What the relaxed density matrices get wrong: the radical C₂H₃S (SMILES C=[C]S), in the valence orbitals of 6-31G

The radical C₂H₃S (SMILES C=[C]S, with its heavy atoms numbered from the left). Its nuclei are fixed at these points, in Å:
C1 0.032 −0.112 −1.743
C2 −0.069 0.407 −0.554
S −0.04 −0.127 1.052
H4 −0.18 0.481 −2.62
H5 0.371 −1.126 −1.944
H6 0.672 0.91 1.521
We keep 17 electrons in 15 localized ROHF/6-31G valence orbitals of the doublet, freeze 14 core electrons and leave out everything beyond the span of the intrinsic atomic orbitals (built on a minimal ANO-RCC basis). Filled in Hartree–Fock: 1 = σ(C1–C2), 2 = π(C1–C2), 3 = σ(C1–H4), 4 = σ(C1–H5), 5 = σ(C2–S), 6 = sp(S), 7 = p(S), 8 = σ(S–H6). Half filled: 9 = sp(C2). Empty: 10 = σ*(C1–C2), 11 = π*(C1–C2), 12 = σ*(C1–H4), 13 = σ*(C1–H5), 14 = σ*(C2–S), 15 = σ*(S–H6).

H is the Hamiltonian in these orbitals, defined by its integrals rounded to doubles, and E₀ is its lowest doublet energy, in this finite basis and not the continuum. Energies are in millihartree, measured from the Hartree–Fock energy, rounded to −474.82287 hartree. Hartree–Fock means the solution that our iterations reach, which need not be the lowest. Bounds are proved, rounding errors included, and other numbers are only computed. The bounds are rounded outwards, and the windows between them come from the printed numbers. A solve can stop short of its optimum, usually by under 0.1 millihartree, so two solves of the same program can differ slightly.

A lower bound L comes from a semidefinite program that writes H − L as a sum of squares, plus terms that vanish at this electron number and spin. The P, Q and G conditions supply the squares O†O in which O is a sum of terms a_p a_q (P), of terms a†_p a†_q (Q), or of terms a†_p a_q and a constant (G). The T2′ condition supplies (C + u)†(C + u) + (C + v)(C + v)†, whose three-body parts cancel. Here C is a sum of cubic terms a†_p a_q a_r, and u and v are sums of single annihilators. The T1 condition supplies C†C + CC† with C a sum of terms a_p a_q a_r. We take the state with S_z = S, and call cubic terms doublet or quartet as they change S_z by ½ or 3/2. The quartet part of T2′ has no u or v, so it is plain T2. The dual program minimizes the energy over one- and two-electron density matrices that give the vanishing terms a zero mean and no allowed square a negative one. No real state need have these relaxed density matrices. A square's mean is a quadratic form in its coefficients, so each condition says that this form's matrix has no negative eigenvalue. To write it, we normal-order the terms with respect to Hartree–Fock, and count distinct products of spin-orbital operators as orthonormal.

An upper bound comes from a trial state, for which we try two or more choices of orbitals and starting point, suggested by a rough solve with the whole T2′ doublet, and keep the most promising. Apart from the bound, we compute the state's second-order perturbation correction, from a random sample of its terms if there are too many to sum. After the rough solve, each solve starts near the trial state's density matrices or from an earlier solution, so a relaxed value that hardly affects the lower bound can stay too close to the trial state's.

A selected-CI trial state of about 1.4 million determinants in localized orbitals gives E₀ ≤ −156.7, and second-order perturbation theory would lower its energy by 0.01. In the tables of lower bounds, each row adds its own conditions to P, Q and G. T2′ there means its doublet part. Some rows restrict the index triples pqr of C, but not u and v. Occupied means filled or half filled in Hartree–Fock. Before the bound comes the lowest eigenvalue of the added matrix at the relaxed density matrices of P, Q and G, in thousandths. A negative eigenvalue is a violation, and any above −0.05 is shown as 0.
conditions | T2′ triples | lowest eigenvalue | E₀ ≥ | window
(a) P, Q and G alone | 0 | – | −203.9 | 47.2
(b) T1 | – | −12.8 | −179.9 | 23.2
(c) T2 quartet | – | −13.9 | −185.1 | 28.4
(d) T2′ with a repeated index | 645 | −12.4 | −192.5 | 35.8
(e) T2′ with p empty and q and r occupied, or the reverse | 810 | −17.2 | −188.8 | 32.1
(f) T2′ in full | 3375 | −34.2 | −158.2 | 1.5

To see how each relaxation gets below the truth, we compare its density matrices with the trial state's, which are themselves only approximate. Write H as its Hartree–Fock energy plus the Fock operator and the repulsion, both normal-ordered with respect to Hartree–Fock. The class (pq|rs) holds the repulsion's terms that move one electron from q to p and another from s to r, and their adjoints, where f is a filled spin orbital and e an empty one. These are their means.
part of H | trial state | (a) | (b) | (c) | (d) | (e) | (f)
Fock operator | 221.1 | 302.4 | 270.8 | 285.5 | 286.4 | 299.2 | 227.0
(fe|fe), double excitations | −302.0 | −395.5 | −348.3 | −358.1 | −374.1 | −360.5 | −304.7
(fe|ef), exchange between a hole and a particle | 54.9 | 83.6 | 68.8 | 71.5 | 78.3 | 79.5 | 55.5
(ff|ee), attraction between a hole and a particle | −255.2 | −607.5 | −464.5 | −490.3 | −514.8 | −566.4 | −262.6
(ff|ff), scattering of two holes | 65.5 | 213.1 | 150.9 | 158.7 | 171.0 | 191.9 | 67.1
(ee|ee), scattering of two particles | 65.3 | 214.5 | 154.9 | 160.2 | 174.0 | 194.3 | 66.9
(ff|fe), a hole making a particle–hole pair | −2.2 | −4.4 | −3.1 | −3.8 | −3.9 | −10.1 | −2.4
(ee|fe), a particle making a particle–hole pair | −4.3 | −10.0 | −9.3 | −8.7 | −9.4 | −16.7 | −4.8
total, before rounding | −156.8 | −203.9 | −179.8 | −185.1 | −192.4 | −188.8 | −158.1

The Fock operator charges for moving electrons. These are the changes in occupation from Hartree–Fock, in thousandths, for some of the orbitals.
orbital | trial state | (a) | (b) | (c) | (d) | (e) | (f)
1 σ(C1–C2) | −19 | −27 | −23 | −24 | −25 | −24 | −20
2 π(C1–C2) | −85 | −105 | −100 | −105 | −100 | −115 | −87
3 σ(C1–H4) | −23 | −31 | −29 | −30 | −30 | −30 | −24
5 σ(C2–S) | −25 | −33 | −29 | −31 | −33 | −32 | −26
6 sp(S) | −9 | −14 | −13 | −14 | −13 | −14 | −9
7 p(S) | −10 | −24 | −20 | −21 | −21 | −28 | −11
8 σ(S–H6) | −28 | −32 | −30 | −32 | −32 | −32 | −28
9 sp(C2) | 8 | 15 | 15 | 17 | 14 | 30 | 8
10 σ*(C1–C2) | 19 | 26 | 23 | 23 | 25 | 25 | 20
11 π*(C1–C2) | 89 | 112 | 103 | 108 | 104 | 115 | 91
12 σ*(C1–H4) | 22 | 30 | 26 | 28 | 29 | 28 | 22
13 σ*(C1–H5) | 23 | 31 | 27 | 29 | 30 | 29 | 23
14 σ*(C2–S) | 30 | 42 | 41 | 41 | 43 | 40 | 31
15 σ*(S–H6) | 32 | 43 | 41 | 42 | 42 | 41 | 33

Next we sort the amplitudes ⟨a†_a↑ a†_b↓ a_j↓ a_i↑⟩ of the double excitations by their size in the trial state. The entries are the sums of their squares, in thousandths.
size (leaving out those under 0.0003) | number | trial state | (a) | (b) | (c) | (d) | (e) | (f)
over 0.03 | 9 | 67.6 | 82.5 | 73.5 | 76.2 | 76.4 | 76.7 | 67.9
0.01 to 0.03 | 78 | 22.9 | 43.8 | 32.9 | 36.7 | 38.5 | 36.3 | 23.5
0.003 to 0.01 | 310 | 8.78 | 42.4 | 20.4 | 22.4 | 28.7 | 25.6 | 9.25
0.001 to 0.003 | 531 | 1.86 | 15.1 | 6.83 | 7.00 | 11.8 | 6.72 | 2.00
0.0003 to 0.001 | 892 | 0.32 | 7.7 | 2.3 | 2.4 | 6.0 | 1.8 | 0.36

Last, in each class, some of the single means that P, Q and G get most wrong. Each is of a†_p↑ a†_r↓ a_s↓ a_q↑, normal-ordered and in thousandths, and comes after its coefficient (pq|rs) in H.

Double excitations:
p,q,r,s | (pq|rs) | trial state | (a) | (b) | (c) | (d) | (e) | (f)
1,12,1,13: σ(C1–C2), σ*(C1–H4), σ(C1–C2), σ*(C1–H5) | −14 | 4.8 | 28.9 | 10.5 | 13.6 | 16.7 | 10.0 | 5.2
1,14,1,9: σ(C1–C2), σ*(C2–S), σ(C1–C2), sp(C2) | −16 | 7.0 | 29.3 | 15.4 | 15.2 | 23.7 | 32.9 | 7.6
4,11,3,11: σ(C1–H5), π*(C1–C2), σ(C1–H4), π*(C1–C2) | 13 | −6.5 | −30.7 | −16.8 | −18.4 | −14.1 | −11.5 | −6.9
4,12,4,10: σ(C1–H5), σ*(C1–H4), σ(C1–H5), σ*(C1–C2) | −15 | 4.9 | 29.7 | 10.1 | 15.9 | 16.2 | 9.6 | 5.1
9,11,5,11: sp(C2), π*(C1–C2), σ(C2–S), π*(C1–C2) | 14 | −10.5 | −32.6 | −18.8 | −23.7 | −21.5 | −25.3 | −10.8
9,14,5,10: sp(C2), σ*(C2–S), σ(C2–S), σ*(C1–C2) | 14 | −9.8 | −31.5 | −18.3 | −19.3 | −30.2 | −14.7 | −10.1

Exchange between a hole and a particle:
p,q,r,s | (pq|rs) | trial state | (a) | (b) | (c) | (d) | (e) | (f)
2,11,9,4: π(C1–C2), π*(C1–C2), sp(C2), σ(C1–H5) | 26 | 5.5 | 8.5 | 6.6 | 6.7 | 8.0 | 9.6 | 5.4
9,13,11,2: sp(C2), σ*(C1–H5), π*(C1–C2), π(C1–C2) | −22 | −3.8 | −7.2 | −5.3 | −5.7 | −6.3 | −7.4 | −3.9

Attraction between a hole and a particle:
p,q,r,s | (pq|rs) | trial state | (a) | (b) | (c) | (d) | (e) | (f)
2,2,9,9: π(C1–C2), π(C1–C2), sp(C2), sp(C2) | 393 | −3.0 | −12.6 | −10.0 | −9.2 | −11.1 | −10.4 | −3.2
9,9,9,9: sp(C2), sp(C2), sp(C2), sp(C2) | 542 | −8.0 | −18.2 | −15.8 | −17.4 | −17.1 | −24.3 | −8.8
15,15,7,7: σ*(S–H6), σ*(S–H6), p(S), p(S) | 372 | −0.6 | −9.2 | −5.3 | −5.7 | −5.6 | −7.9 | −0.9

Scattering of two holes:
p,q,r,s | (pq|rs) | trial state | (a) | (b) | (c) | (d) | (e) | (f)
2,2,7,7: π(C1–C2), π(C1–C2), p(S), p(S) | 230 | 0.7 | 7.5 | 5.2 | 3.2 | 5.6 | 6.9 | 0.8
9,9,4,4: sp(C2), sp(C2), σ(C1–H5), σ(C1–H5) | 270 | 1.3 | 8.2 | 6.0 | 6.1 | 6.1 | 7.2 | 1.5

Scattering of two particles:
p,q,r,s | (pq|rs) | trial state | (a) | (b) | (c) | (d) | (e) | (f)
11,11,9,9: π*(C1–C2), π*(C1–C2), sp(C2), sp(C2) | 419 | 9.1 | 18.8 | 17.6 | 22.2 | 16.7 | 17.9 | 9.5
14,14,11,11: σ*(C2–S), σ*(C2–S), π*(C1–C2), π*(C1–C2) | 378 | 2.6 | 10.6 | 8.0 | 7.9 | 8.6 | 8.7 | 2.8
15,15,9,9: σ*(S–H6), σ*(S–H6), sp(C2), sp(C2) | 250 | 1.1 | 12.7 | 10.6 | 9.9 | 9.4 | 13.1 | 1.4
15,15,11,11: σ*(S–H6), σ*(S–H6), π*(C1–C2), π*(C1–C2) | 216 | 1.0 | 11.0 | 7.7 | 7.6 | 7.0 | 9.4 | 1.2

A hole making a particle–hole pair:
p,q,r,s | (pq|rs) | trial state | (a) | (b) | (c) | (d) | (e) | (f)
1,11,5,2: σ(C1–C2), π*(C1–C2), σ(C2–S), π(C1–C2) | −13 | 0.3 | 2.6 | 0.9 | 1.4 | 1.9 | 3.2 | 0.3
2,15,7,2: π(C1–C2), σ*(S–H6), p(S), π(C1–C2) | 1 | 0.1 | 3.4 | 1.6 | 0.6 | 0.5 | 3.9 | 0.2
2,9,9,2: π(C1–C2), sp(C2), sp(C2), π(C1–C2) | 20 | 2.8 | 5.5 | 3.9 | 4.2 | 5.5 | 4.8 | 2.9

A particle making a particle–hole pair:
p,q,r,s | (pq|rs) | trial state | (a) | (b) | (c) | (d) | (e) | (f)
2,11,9,9: π(C1–C2), π*(C1–C2), sp(C2), sp(C2) | −100 | 1.3 | 4.5 | 3.4 | 3.4 | 4.7 | 5.6 | 1.7
9,15,9,9: sp(C2), σ*(S–H6), sp(C2), sp(C2) | −19 | 0.7 | 5.5 | 2.9 | 3.2 | 2.9 | 4.1 | 0.8
11,15,7,9: π*(C1–C2), σ*(S–H6), p(S), sp(C2) | 0 | 0.4 | 3.3 | 2.3 | 2.2 | 2.6 | 4.6 | 0.6
11,15,7,11: π*(C1–C2), σ*(S–H6), p(S), π*(C1–C2) | 2 | 0.1 | 4.2 | 1.4 | 0.8 | 0.8 | 3.4 | 0.2

With P, Q and G alone, 12 of the 23 errors here that have a nonzero coefficient lower the energy. Over whole classes, that relaxation's errors are 81.3 in the Fock operator, −93.5 in the double excitations, 28.7 in the exchange, −352.3 + 147.6 + 149.2 = −55.5 in the attraction and scattering together, and −2.2 − 5.7 = −7.9 in the last two classes.